Local energies for the Bose–Hubbard model on a square

The bonds ⟨ij⟩ are 1–2, 1–4, 2–3, 3–4. N bosons have H = −Σ t(bᵢ†bⱼ + bⱼ†bᵢ) + Σ U nᵢ(nᵢ − 1)/2. Enclose the lowest eigenvalue E₀ for
  (a) N = 4; t = 1; U = 1
  (b) N = 4; t = 3; U = 8
  (c) N = 4; t = 1; U = −1

Bounds are rounded outwards (lower ones down, upper ones up). Percentages come from the rounded numbers as printed.

(a) Use the symmetric wavefunction ψ of the N positions, labelled by the sites' occupations. A hop from a site with n bosons then carries a factor n. No off-diagonal element is positive, so by Perron–Frobenius some ground state is nonnegative and has every symmetry. Up to the site permutations (1 2 3 4) and (1 3), the amplitudes (with their weights) are ψ₁ on 4000 (4), ψ₂ on 3100 (32), ψ₃ on 3010 (16), ψ₄ on 2200 (24), ψ₅ on 2110 (96), ψ₆ on 2101 (48), ψ₇ on 2020 (12), ψ₈ on 1111 (24). The weight w counts the configurations that share an amplitude, times N!/Π nᵢ!. H is symmetric for the squared norm Σ wψ², and ⟨H⟩ = Σ wψ(Hψ)/Σ wψ². On the amplitudes, H acts as
  (Hψ)₁ = 6ψ₁ − 8ψ₂
  (Hψ)₂ = −ψ₁ + 3ψ₂ − ψ₃ − 3ψ₄ − 3ψ₆
  (Hψ)₃ = −2ψ₂ + 3ψ₃ − 6ψ₅
  (Hψ)₄ = −4ψ₂ + 2ψ₄ − 4ψ₅
  (Hψ)₅ = −ψ₃ − ψ₄ + ψ₅ − 3ψ₆ − ψ₇ − 2ψ₈
  (Hψ)₆ = −2ψ₂ − 6ψ₅ + ψ₆
  (Hψ)₇ = −8ψ₅ + 2ψ₇
  (Hψ)₈ = −8ψ₅
The row sums are −2, −5, −5, −6, −7, −7, −6, −8, so E₀ ≥ −8 (Gershgorin).

For any positive ψ, the lowest level is a weighted average of the entry-by-entry ratios Hψ/ψ, as the overlap of ψ with that nonnegative ground state shows. So the least ratio is a lower bound (Barta), while ⟨H⟩ is an upper bound. ψ = (3, 4, 4, 4, 5, 5, 5, 6) gives Hψ = (−14, −22, −26, −28, −35, −33, −30, −40), with ratios of about −4.67, −5.5, −6.5, −7, −7, −6.6, −6, −6.67. The least gives E₀ ≥ −7, and ⟨H⟩ = (−168 − 2816 − 1664 − 2688 − 16800 − 7920 − 1800 − 5760)/(36 + 512 + 256 + 384 + 2400 + 1200 + 300 + 864) = −619/93 ≤ −6.6559.

ψ = (7, 11, 13, 13, 17, 16, 16, 20) gives Hψ = (−46, −74, −85, −86, −113, −108, −104, −136), with ratios of about −6.57, −6.73, −6.54, −6.62, −6.65, −6.75, −6.5, −6.8. The least gives E₀ ≥ −34/5 = −6.8, and ⟨H⟩ = (−1288 − 26048 − 17680 − 26832 − 184416 − 82944 − 19968 − 65280)/(196 + 3872 + 2704 + 4056 + 27744 + 12288 + 3072 + 9600) ≤ −6.6809.

Hence −6.8 ≤ E₀ ≤ −6.6809, a gap of 1.8% of the trial energy's depth below the best unsymmetrized configuration (at 0). Numerically (uncertified) E₀ ≈ −6.6817, so the lower bound has over 99% of the slack.

(b) Now
  (Hψ)₁ = 48ψ₁ − 24ψ₂
  (Hψ)₂ = −3ψ₁ + 24ψ₂ − 3ψ₃ − 9ψ₄ − 9ψ₆
  (Hψ)₃ = −6ψ₂ + 24ψ₃ − 18ψ₅
  (Hψ)₄ = −12ψ₂ + 16ψ₄ − 12ψ₅
  (Hψ)₅ = −3ψ₃ − 3ψ₄ + 8ψ₅ − 9ψ₆ − 3ψ₇ − 6ψ₈
  (Hψ)₆ = −6ψ₂ − 18ψ₅ + 8ψ₆
  (Hψ)₇ = −24ψ₅ + 16ψ₇
  (Hψ)₈ = −24ψ₅
The row sums are 24, 0, 0, −8, −16, −16, −8, −24, so E₀ ≥ −24.

ψ = (1, 2, 3, 3, 4, 4, 3, 6) gives Hψ = (0, −27, −12, −24, −67, −52, −48, −96), with ratios 0, −13.5, −4, −8, −16.75, −13, −16, −16. The least gives E₀ ≥ −67/4 = −16.75, and ⟨H⟩ = (−1728 − 576 − 1728 − 25728 − 9984 − 1728 − 13824)/(4 + 128 + 144 + 216 + 1536 + 768 + 108 + 864) = −2304/157 ≤ −14.6751.

ψ = (2, 4, 5, 5, 9, 8, 7, 14) gives Hψ = (0, −42, −66, −76, −135, −122, −104, −216), with ratios of about 0, −10.5, −13.2, −15.2, −15, −15.25, −14.86, −15.43. The least gives E₀ ≥ −108/7 ≥ −15.4286, and ⟨H⟩ = (−5376 − 5280 − 9120 − 116640 − 46848 − 8736 − 72576)/(16 + 512 + 400 + 600 + 7776 + 3072 + 588 + 4704) ≤ −14.9748.

Hence −15.4286 ≤ E₀ ≤ −14.9748, a gap of 3.0% of the trial energy's depth below the best unsymmetrized configuration (at 0). Numerically E₀ ≈ −15.0046, so the lower bound has 93% of the slack.

(c) Now
  (Hψ)₁ = −6ψ₁ − 8ψ₂
  (Hψ)₂ = −ψ₁ − 3ψ₂ − ψ₃ − 3ψ₄ − 3ψ₆
  (Hψ)₃ = −2ψ₂ − 3ψ₃ − 6ψ₅
  (Hψ)₄ = −4ψ₂ − 2ψ₄ − 4ψ₅
  (Hψ)₅ = −ψ₃ − ψ₄ − ψ₅ − 3ψ₆ − ψ₇ − 2ψ₈
  (Hψ)₆ = −2ψ₂ − 6ψ₅ − ψ₆
  (Hψ)₇ = −8ψ₅ − 2ψ₇
  (Hψ)₈ = −8ψ₅
The row sums are −14, −11, −11, −10, −9, −9, −10, −8, so E₀ ≥ −14.

ψ = (5, 3, 3, 3, 2, 2, 2, 2) gives Hψ = (−54, −32, −27, −26, −20, −20, −20, −16), with ratios of about −10.8, −10.67, −9, −8.67, −10, −10, −10, −8. The least gives E₀ ≥ −54/5 = −10.8, and ⟨H⟩ = (−1080 − 3072 − 1296 − 1872 − 3840 − 1920 − 480 − 768)/(100 + 288 + 144 + 216 + 384 + 192 + 48 + 96) = −3582/367 ≤ −9.7602.

ψ = (18, 9, 7, 7, 5, 6, 5, 4) gives Hψ = (−180, −91, −69, −70, −50, −54, −50, −40), with ratios of about −10, −10.11, −9.86, −10, −10, −9, −10, −10. The least gives E₀ ≥ −91/9 ≥ −10.1112, and ⟨H⟩ = (−12960 − 26208 − 7728 − 11760 − 24000 − 15552 − 3000 − 3840)/(1296 + 2592 + 784 + 1176 + 2400 + 1728 + 300 + 384) ≤ −9.8544.

Hence −10.1112 ≤ E₀ ≤ −9.8544, a gap of 6.7% of the trial energy's depth below the best unsymmetrized configuration (at −6). Numerically E₀ ≈ −9.8714, so the lower bound has 93% of the slack.